A lower bound worked in full for isocyanoacetylene (HCCNC), (4e, 4o)

The model geometry is linear, with these bond lengths in Å: C1–C2 1.21; C2–N 1.31; C3–N 1.18; C1–H 1.07. H is the Coulomb Hamiltonian of 4 electrons in the 4 natural orbitals of a ¹A₁ CASSCF/cc-pVDZ solution, with 11 inner orbitals (8 a₁, 1 b₁, 2 b₂) kept full.

Orbitals (C2v labels; main atomic weights):
1 (a₁): σ on C3; C3 2s 64%, C3 2p 35%
2 (b₁): π(C3–N); N 2p 63%, C3 2p 32%
3 (b₁): π*(C3–N); C3 2p 66%, N 2p 31%
4 (b₂): π*(C3–N); C3 2p 67%, N 2p 19%, non-valence 11%

With E_pq = Σ_σ a†_pσ a_qσ, and leaving out the constant energy of the nuclei and inner orbitals, H = Σ h_pq E_pq + ½ Σ (pq|rs)(E_pq E_rs − δ_qr E_ps). The integrals below, rounded to whole millihartrees (mEh), define this finite model, whose lower bounds say nothing about the continuum. Those not related to them by permutation symmetry are zero.
h₁₁ = −1901, h₂₂ = −1789, h₃₃ = −1493, h₄₄ = −1474, h₂₃ = 110
(11|11) = 641, (22|22) = 536, (33|33) = 548, (44|44) = 577, (11|22) = 373, (11|33) = 478, (11|44) = 571, (22|33) = 508, (22|44) = 405, (33|44) = 479
(12|12) = 22, (13|13) = 68, (14|14) = 112, (23|23) = 143, (24|24) = 9, (34|34) = 20
(11|23) = −113, (12|13) = −36, (22|23) = 70, (23|33) = 1, (23|44) = −70, (24|34) = −7

Enclose its lowest singlet energy E by a trial state and a certificate short enough to check.

Energy bounds are rounded outwards (lower ones down, upper ones up), and floors on eigenvalues and the certificate's constant are rounded down. Gaps come from the printed energies.

The determinant Φ with occupations |2200⟩ has E₀ = 2h₁₁ + 2h₂₂ + (11|11) + (22|22) + 4(11|22) − 2(12|12) = −4755. These orthogonal functions have its spin:
E₃₂²Φ/2, with coupling to Φ (23|23) = 143, lies −2h₂₂ + 2h₃₃ − (22|22) + (33|33) − 4(11|22) + 4(11|33) + 2(12|12) − 2(13|13) = 932 above it
E₄₁²Φ/2, with coupling to Φ (14|14) = 112, lies −2h₁₁ + 2h₄₄ − (11|11) + (44|44) − 4(11|22) + 4(22|44) + 2(12|12) − 2(24|24) = 944 above it
E₃₁²Φ/2, with coupling to Φ (13|13) = 68
E₃₁²E₄₂²Φ/4, with coupling to Φ 0
On Φ and these, H − E₀ has the lower triangle [0; 143, 932; 112, 0, 944; 68, 22, 20, 1021; 0, 112, 143, 9, 1822]. The coefficients 1, −0.15, −0.12, −0.06, 0.02 give E ≤ −4755 − 39.668/1.0409 ≤ −4793.10. Full CI, which is numerically exact, gives E ≤ −4793.199, so the correlation energy E₀ − E is 38.199 mEh.

On 4 electrons, H is a sum over pairs of K = (h + h′)/3 + v, where h and h′ act on the pair's two electrons and v is their repulsion. A singlet has on average 3 singlet and 3 triplet pairs. Each costs at least K's lowest eigenvalue for its spin (the D condition). The normalized pair 11 has 2×(−1901)/3 + 641 = −626.3, and 12 has (−1901 − 1789)/3 + 373 ± 22. Here are K's blocks, as rounded lower triangles, each with a floor on its eigenvalues that was proved by exact elimination.
Singlet 11, 22, 23, 33, 44: [−626.3; 22.0, −656.7; −50.9, 150.8, −443.0; 68.0, 143.0, 53.3, −447.3; 112.0, 9.0, −9.9, 20.0, −405.7] ≥ −772.8
Singlet 12, 13: [−835.0; −112.3, −585.3] ≥ −878.2
Singlet 14: −442.0
Singlet 24, 34: [−673.7; −40.3, −490.0] ≥ −682.2
Triplet 12, 13: [−879.0; −40.3, −721.3] ≥ −888.8
Triplet 14: −666.0
Triplet 23: −729.0
Triplet 24, 34: [−691.7; −26.3, −530.0] ≥ −695.9
So E ≥ −3×878.2 − 3×888.8 = −5301.0, a gap of 1329% of the correlation energy.

Holes give the Q condition. The full shell has the Fock elements F₁₁ = −1901 + 641 + 2×373 − 22 + 2×478 − 68 + 2×571 − 112 = 1382, F₂₂ = −1789 + 536 + 2×373 − 22 + 2×508 − 143 + 2×405 − 9 = 1145, F₃₃ = −1493 + 548 + 2×478 − 68 + 2×508 − 143 + 2×479 − 20 = 1754, F₄₄ = −1474 + 577 + 2×571 − 112 + 2×405 − 9 + 2×479 − 20 = 1872 and F₂₃ = −142, and the energy tr(h + F) = −504. Its 4 holes have −F for h and the same repulsion, and form 3 singlet and 3 triplet pairs.
Singlet 11, 22, 23, 33, 44: [−280.3; 22.0, −227.3; −50.9, 165.9, −315.3; 68.0, 143.0, 68.4, −621.3; 112.0, 9.0, −9.9, 20.0, −671.0] ≥ −700.9
Singlet 12, 13: [−447.3; −101.7, −499.3] ≥ −578.3
Singlet 14: at least −401.7
Singlet 24, 34: [−591.7; −29.7, −709.7] ≥ −716.8
Triplet 12, 13: [−491.3; −29.7, −635.3] ≥ −641.3
Triplet 14: at least −625.7
Triplet 23: at least −601.4
Triplet 24, 34: [−609.7; −15.7, −749.7] ≥ −751.5
So E ≥ −504 − 3×716.8 − 3×751.5 = −4908.9, a gap of 303%.

Subtracting squares first does better. Let γ_pq = ⟨E_pq⟩ and Γ_pq,rs = Σ_στ ⟨a†_pσ a†_qτ a_sτ a_rσ⟩ = Γ_qp,sr = Γ_rs,pq in a real state, so that ⟨H⟩ = Σ h_pq γ_pq + ½ Σ (pr|qs) Γ_pq,rs. ‖B‖² is ⟨B†B⟩ summed over any spin components, P†_pq = a†_p↑a†_q↓ + a†_q↑a†_p↓ (one term if p = q), and σ_pq = a†_p σ a_q with Pauli's matrices.
s₁ = ‖P†₁₁ + 0.13P†₄₄ − 0.13P†₂₃ + 0.06P†₃₃‖² = 1.0543 − γ₁₁ − 0.0169γ₂₂ − 0.0205γ₃₃ − 0.0169γ₄₄ + 0.0156γ₂₃ + 0.5Γ₁₁,₁₁ + 0.0169Γ₂₃,₂₃ + 0.0169Γ₂₃,₃₂ + 0.0018Γ₃₃,₃₃ + 0.00845Γ₄₄,₄₄ − 0.26Γ₁₁,₂₃ + 0.06Γ₁₁,₃₃ + 0.13Γ₁₁,₄₄ − 0.0156Γ₂₃,₃₃ − 0.0338Γ₂₃,₄₄ + 0.0078Γ₃₃,₄₄
s₂ = ‖P†₂₃ + 0.84P†₂₂ + 0.13P†₃₃‖² = 2.7225 − 1.7056γ₂₂ − 1.0169γ₃₃ − 1.94γ₂₃ + 0.3528Γ₂₂,₂₂ + Γ₂₃,₂₃ + Γ₂₃,₃₂ + 0.00845Γ₃₃,₃₃ + 1.68Γ₂₂,₂₃ + 0.1092Γ₂₂,₃₃ + 0.26Γ₂₃,₃₃
s₃ = ‖σ₁₁ + 0.77σ₃₃‖² = 3γ₁₁ + 1.7787γ₃₃ − 3Γ₁₁,₁₁ − 1.54Γ₁₃,₁₃ − 3.08Γ₁₃,₃₁ − 1.7787Γ₃₃,₃₃
s₄ = ‖σ₂₃ + 0.38σ₁₁ − 0.15σ₃₂‖² = 0.4332γ₁₁ + 0.0675γ₂₂ + 3γ₃₃ − 0.4332Γ₁₁,₁₁ − 2.045Γ₂₃,₂₃ − 1.0225Γ₂₃,₃₂ − 0.646Γ₁₂,₁₃ − 1.292Γ₁₂,₃₁ + 0.9Γ₂₂,₃₃
s₅ = ‖P†₁₁ + 0.13P†₄₄ + 0.11P†₂₂ + 0.08P†₃₃‖² = 1.0354 − γ₁₁ − 0.0121γ₂₂ − 0.0064γ₃₃ − 0.0169γ₄₄ + 0.5Γ₁₁,₁₁ + 0.00605Γ₂₂,₂₂ + 0.0032Γ₃₃,₃₃ + 0.00845Γ₄₄,₄₄ + 0.11Γ₁₁,₂₂ + 0.08Γ₁₁,₃₃ + 0.13Γ₁₁,₄₄ + 0.0088Γ₂₂,₃₃ + 0.0143Γ₂₂,₄₄ + 0.0104Γ₃₃,₄₄
s₆ = ‖σ₁₁ − 0.37σ₂₃ + 0.06σ₃₂‖² = 3γ₁₁ + 0.0108γ₂₂ + 0.4107γ₃₃ − 3Γ₁₁,₁₁ − 0.281Γ₂₃,₂₃ − 0.1405Γ₂₃,₃₂ + 0.62Γ₁₂,₁₃ + 1.24Γ₁₂,₃₁ + 0.1332Γ₂₂,₃₃
s₇ = ‖σ₃₃ − 0.77σ₁₁‖² = 1.7787γ₁₁ + 3γ₃₃ − 1.7787Γ₁₁,₁₁ + 1.54Γ₁₃,₁₃ + 3.08Γ₁₃,₃₁ − 3Γ₃₃,₃₃
s₈ = ‖E₁₂ − 0.92E₂₁‖² = 0.8464γ₁₁ + γ₂₂ + 1.8464Γ₁₂,₂₁ − 1.84Γ₁₁,₂₂
s₉ = ‖E₂₃ − 0.41E₁₁ + 0.15E₃₂ + 0.8‖² = 0.64 − 0.4879γ₁₁ + 0.0225γ₂₂ + γ₃₃ + 1.84γ₂₃ + 0.1681Γ₁₁,₁₁ + 1.0225Γ₂₃,₃₂ − 0.943Γ₁₂,₁₃ + 0.3Γ₂₂,₃₃
s₁₀ = ‖E₃₄ − 0.77E₂₄‖² = 1.5929γ₄₄ + 0.5929Γ₂₄,₄₂ + Γ₃₄,₄₃ − 1.54Γ₂₄,₄₃

In ⟨H⟩ − 305s₁ − 165s₂ − 13.6s₃ − 75s₄ − 381s₅ − 20s₆ − 36.4s₇ − 12.5s₈ − 35s₉ − 13.9s₁₀, these coefficients change:
constant: −1.0543×305 − 2.7225×165 − 1.0354×381 − 0.64×35 ≥ −1187.67
γ₁₁: −1901 + 305 − 3×13.6 − 0.4332×75 + 381 − 3×20 − 1.7787×36.4 − 0.8464×12.5 + 0.4879×35 ≈ −1406.54
γ₂₂: −1789 + 0.0169×305 + 1.7056×165 − 0.0675×75 + 0.0121×381 − 0.0108×20 − 12.5 − 0.0225×35 ≈ −1516.38
γ₃₃: −1493 + 0.0205×305 + 1.0169×165 − 1.7787×13.6 − 3×75 + 0.0064×381 − 0.4107×20 − 3×36.4 − 35 ≈ −1718.12
γ₄₄: −1474 + 0.0169×305 + 0.0169×381 − 1.5929×13.9 ≈ −1484.55
γ₂₃: 220 − 0.0156×305 + 1.94×165 − 1.84×35 ≈ 470.94
Γ₁₁,₁₁: 320.5 − 0.5×305 + 3×13.6 + 0.4332×75 − 0.5×381 + 3×20 + 1.7787×36.4 − 0.1681×35 ≈ 169.65
Γ₁₂,₂₁: 22 − 1.8464×12.5 = −1.08
Γ₁₃,₁₃: 478 + 1.54×13.6 − 1.54×36.4 ≈ 442.89
Γ₁₃,₃₁: 68 + 3.08×13.6 − 3.08×36.4 ≈ −2.22
Γ₂₂,₂₂: 268 − 0.3528×165 − 0.00605×381 ≈ 207.48
Γ₂₃,₂₃: 508 − 0.0169×305 − 165 + 2.045×75 + 0.281×20 ≈ 496.84
Γ₂₃,₃₂: 143 − 0.0169×305 − 165 + 1.0225×75 + 0.1405×20 − 1.0225×35 ≈ 16.56
Γ₂₄,₄₂: 9 − 0.5929×13.9 ≈ 0.76
Γ₃₃,₃₃: 274 − 0.0018×305 − 0.00845×165 + 1.7787×13.6 − 0.0032×381 + 3×36.4 ≈ 404.23
Γ₃₄,₄₃: 20 − 13.9 = 6.1
Γ₄₄,₄₄: 288.5 − 0.00845×305 − 0.00845×381 ≈ 282.7
Γ₁₁,₂₂: 22 − 0.11×381 + 1.84×12.5 = 3.09
Γ₁₁,₂₃: −72 + 0.26×305 = 7.3
Γ₁₁,₃₃: 68 − 0.06×305 − 0.08×381 = 19.22
Γ₁₁,₄₄: 112 − 0.13×305 − 0.13×381 = 22.82
Γ₁₂,₁₃: −226 + 0.646×75 − 0.62×20 + 0.943×35 ≈ −156.95
Γ₁₂,₃₁: −72 + 1.292×75 − 1.24×20 = 0.1
Γ₂₂,₂₃: 140 − 1.68×165 = −137.2
Γ₂₂,₃₃: 143 − 0.1092×165 − 0.9×75 − 0.0088×381 − 0.1332×20 − 0.3×35 ≈ 40.97
Γ₂₂,₄₄: 9 − 0.0143×381 ≈ 3.55
Γ₂₃,₃₃: 2 + 0.0156×305 − 0.26×165 ≈ −36.14
Γ₂₃,₄₄: −14 + 0.0338×305 ≈ −3.69
Γ₂₄,₄₃: −14 + 1.54×13.9 ≈ 7.41
Γ₃₃,₄₄: 20 − 0.0078×305 − 0.0104×381 ≈ 13.66
Sharing each, unrounded, among its equal moments gives new integrals, and a new K.
Singlet 11, 22, 23, 33, 44: [−598.39; 3.09, −595.95; 5.16, 13.99, −564.77; 19.22, 40.97, 85.45, −336.96; 22.82, 3.55, −2.61, 13.66, −424.29] ≥ −602.49
Singlet 12, 13: [−602.39; 0.07, −600.89] ≥ −602.40
Singlet 14: at least −280.70
Singlet 24, 34: [−594.55; 12.19, −582.46] ≥ −602.12
Triplet 12, 13: [−600.23; −0.03, −596.44] ≥ −600.24
Triplet 14: at least −504.70
Triplet 23: at least −597.89
Triplet 24, 34: [−596.07; 4.79, −594.66] ≥ −600.21
So E ≥ −1187.67 − 3×602.49 − 3×600.24 = −4795.86, a gap of 7.0%, and with the short trial state −4795.86 ≤ E ≤ −4793.10.

What each square buys, with the weights optimized afresh each time:
square | E ≥ with those up to it | E ≥ with all but it
s₁ | −4981.0 | −4853.5
s₂ | −4940.9 | −4933.7
s₃ | −4875.5 | −4796.7
s₄ | −4856.6 | −4857.5
s₅ | −4831.8 | −4845.3
s₆ | −4817.0 | −4809.4
s₇ | −4808.5 | −4810.0
s₈ | −4801.6 | −4808.5
s₉ | −4796.8 | −4798.9
s₁₀ | −4795.6 | −4796.8

A semidefinite program over all squares of aa, a†a† and a†a (DQG) certifies −4794.036 (a gap of 2.2%, in 0.02 s). Adding T1 and T2′, the sums of two squares of cubic operators whose three-electron terms cancel, gives −4793.200 (exact but for rounding).